A moment bootstrap for the attractive Hubbard model on the chain at n = 1

Spin-½ electrons move on an infinite one-dimensional lattice. The bonds are j–(j+1). Each site has two bonds.

  H = −Σ_bonds t T_ij + Σ_sites (U/2) q_i²,

with T_ij = Σ_σ (c†_iσ c_jσ + h.c.) and q_i = n_i − 1. Here t = 1 and U = −6. There is n = 1 electron per site, and e is the ground-state energy per site. Which families of operators raise the lower bound on e most?

Bounds on e are rounded outwards (lower ones down, upper ones up), and a tiny safety margin can shift even round values. Gaps and percentages come from the rounded bounds.

For any operators O_a, the matrix ⟨O_a† O_b⟩ is positive semidefinite. The expectation values (moments) of a ground state averaged over the symmetries of H, particle–hole included, obey this. So the least energy of all symmetric moments that do, and that have the given density, is a lower bound, which a sum of squares certifies. The equation of motion
  [c_1↑, H] = −[c_0↑ + c_2↑] − 6(n_1↓ − ½) c_1↑
suggests which O to try.

Positive density matrices on single bonds, kept throughout, give e ≥ −4.0001. At that optimum the amplitudes g = ⟨c†_i↑ c_j↑⟩ around a site have Σg² = 2 × 0.400² ≈ 0.320, above Pauli's limit ⟨n↑⟩(1 − ⟨n↑⟩) = 0.500 × 0.500 ≈ 0.250. Operators are taken from windows: those of radius 0 to 10, counted in bonds, around the sites 0 1 2 3 4 5 6 7 hold 8, 10, 12, 14, …, 26 and 28 sites. Taking as O every c_i and c†_i in the largest window gives −3.9311. That optimum has Σg² = 2 × 0.31898² ≈ 0.203. The site is empty, spin up, spin down or doubly occupied with probabilities 0.4425, 0.0575, 0.0575 and 0.4425, for which Cauchy–Schwarz allows 0.0575(√0.4425 + √0.4425)² ≈ 0.102, so no state has these moments. Adding b_iσ = (2n_i,−σ − 1)c_iσ gives −3.5314. With windows of radius 0, 1, 2, 3, 5, 8 and 10 this bound is −3.5320, −3.5315, −3.5314, −3.5314, −3.5314, −3.5314 and −3.5314.

Upper bounds come from trial states. Uncorrelated sites, filled at random so as to minimize just the on-site terms, have energy −3. A BCS state (on-site pair amplitudes up to 0.45) gives e ≤ −3.3240. Matrix-product states of bond dimension 16, 40 and 100 give e ≤ −3.4194, −3.4199 and −3.4200. A gap is the distance from a lower bound to −3.4200, relative to the energy −3 + 3.4200 = 0.4200 gained over the uncorrelated sites.

Each round now tries every remaining family and keeps the best. One-site operators fill the window of radius 7, and the others that of radius 6, which has 19 bonds. Here a pair i, j is a bond; a triple i, j, k is any three connected sites; l is two bonds from i; S is the spin. Adjoints and all spin components are included. The 4-site ρ is the density matrix of the sites 0 1 2 3. A ground state also has ⟨[H, O]⟩ = 0, which is tried for number-conserving O of low degree whose equation needs no new moments. Trials above a size limit were skipped. Each entry is the rise of the rounded lower bound, in percent of the distance 0.1114 from −3.5314 to the upper bound, and 0 stands for anything under 0.05.
family | new moments at first | round 1 | round 2 | round 3 | round 4 | round 5 | round 6
{n_i, n_i², S_i, c†_i c_j} | 150 | 8.8 | 4.8 | 4.2 | 1.3 | 0.5 | kept
{c_i c_i, c_i c_j} | 56 | 0 | 4.1 | 4.0 | 0.7 | 0 | 0
q_i c_j | 72 | 16.9 | 3.4 | 4.9 | 3.4 | kept | kept
S_i c_j | 98 | 37.3 | 4.2 | 1.6 | 2.5 | not tried | not tried
c†_i c_j c_j | 72 | 12.4 | 5.2 | kept | kept | kept | kept
S_i S_j | 53 | 0 | 0 | 0 | 0 | 0 | 0
S_i b_j | 98 | 30.5 | 2.2 | 0.7 | 1.2 | not tried | not tried
c†_i c_j c_k | 363 | 8.8 | 4.2 | 5.0 | kept | kept | kept
q_i q_j c_k | 134 | 0 | 4.7 | 4.4 | 3.2 | not tried | not tried
q_i c_l | 72 | 8.7 | 0.4 | 3.9 | 2.2 | not tried | not tried
S_i c_l | 99 | 5.2 | 0.6 | 0.2 | 1.1 | not tried | not tried
4-site ρ | 252 | 63.6 | kept | kept | kept | kept | kept
⟨[H, O]⟩ = 0 | 0 | no equations | 0.1 | 0.4 | 0.1 | 0.1 | 0.2
Once 4-site ρ is in, the gain from q_i q_j c_k grows from 0% to 4.7%. Once 4-site ρ is in, the gain from {c_i c_i, c_i c_j} grows from 0% to 4.1%. Most of what S_i c_j offered in round 1 is also supplied by 4-site ρ. Most of what S_i b_j offered in round 1 is also supplied by 4-site ρ.

In the ladder each row adds to those above it. The last columns are some uncertified means at one optimum. Sums and limits use their unrounded values.
added | moments | largest matrix | seconds for this solve alone | lower bound | gap | q_i² | T_ij | S_i·S_j | Σg² | its Cauchy–Schwarz limit
bonds only | 7 | 4 | <0.1 | −4.0001 | 138% | 0.800 | 1.600 | −0.150 | 0.320 | 0.160
c_i | 20 | 28 | <0.1 | −3.9311 | 122% | 0.885 | 1.276 | −0.086 | 0.203 | 0.102
b_i | 46 | 56 | <0.1 | −3.5314 | 27% | 0.881 | 0.888 | −0.065 | 0.099 | 0.105
4-site ρ | 298 | 56 | 0.2 | −3.4605 | 9.6% | 0.875 | 0.836 | −0.044 | 0.087 | 0.109
c†_i c_j c_j | 362 | 94 | 0.3 | −3.4547 | 8.3% | 0.877 | 0.822 | −0.043 | 0.085 | 0.108
c†_i c_j c_k | 800 | 202 | 2 | −3.4491 | 6.9% | 0.878 | 0.815 | −0.043 | 0.083 | 0.107
q_i c_j | 992 | 240 | 4 | −3.4453 | 6.0% | 0.878 | 0.810 | −0.042 | 0.082 | 0.107
{n_i, n_i², S_i, c†_i c_j} | 1123 | 240 | 5 | −3.4447 | 5.9% | 0.878 | 0.809 | −0.042 | 0.082 | 0.107
⟨[H, O]⟩ = 0 | 1123 | 240 | 5 | −3.4445 | 5.8% | 0.877 | 0.814 | −0.043 | 0.083 | 0.108
A spin with two neighbours has Σ_j S_i·S_j ≥ −1. In the row 'b_i', a site holds a spin with probability 0.119, which allows −0.119, yet the sum is −0.130. The later rows respect this to 0.01.

From the bound −3.4445 after round 6, leaving out c_i costs 0.0122; 4-site ρ costs 0.0091; b_i costs 0.0059; c†_i c_j c_j costs 0.0039; c†_i c_j c_k costs 0.0030; q_i c_j costs 0.0030; {n_i, n_i², S_i, c†_i c_j} costs 0.0007; ⟨[H, O]⟩ = 0 costs 0.0002.

The gap 0.0245 of the best bound splits among the terms of H by the difference of their uncertified means:
term | coefficient per site | mean in the bound | in the best trial state | part of the gap
q_i² | −3 | 0.87699 | 0.88365 | −0.0200
T_ij | −1 | 0.81350 | 0.76911 | 0.0444
These approximate parts add up to 0.0244.

Result: −3.4445 ≤ e ≤ −3.4200, a gap of 5.8%. The best mean-field energy found, −3.3240, is too high by 0.0960 to 0.1205.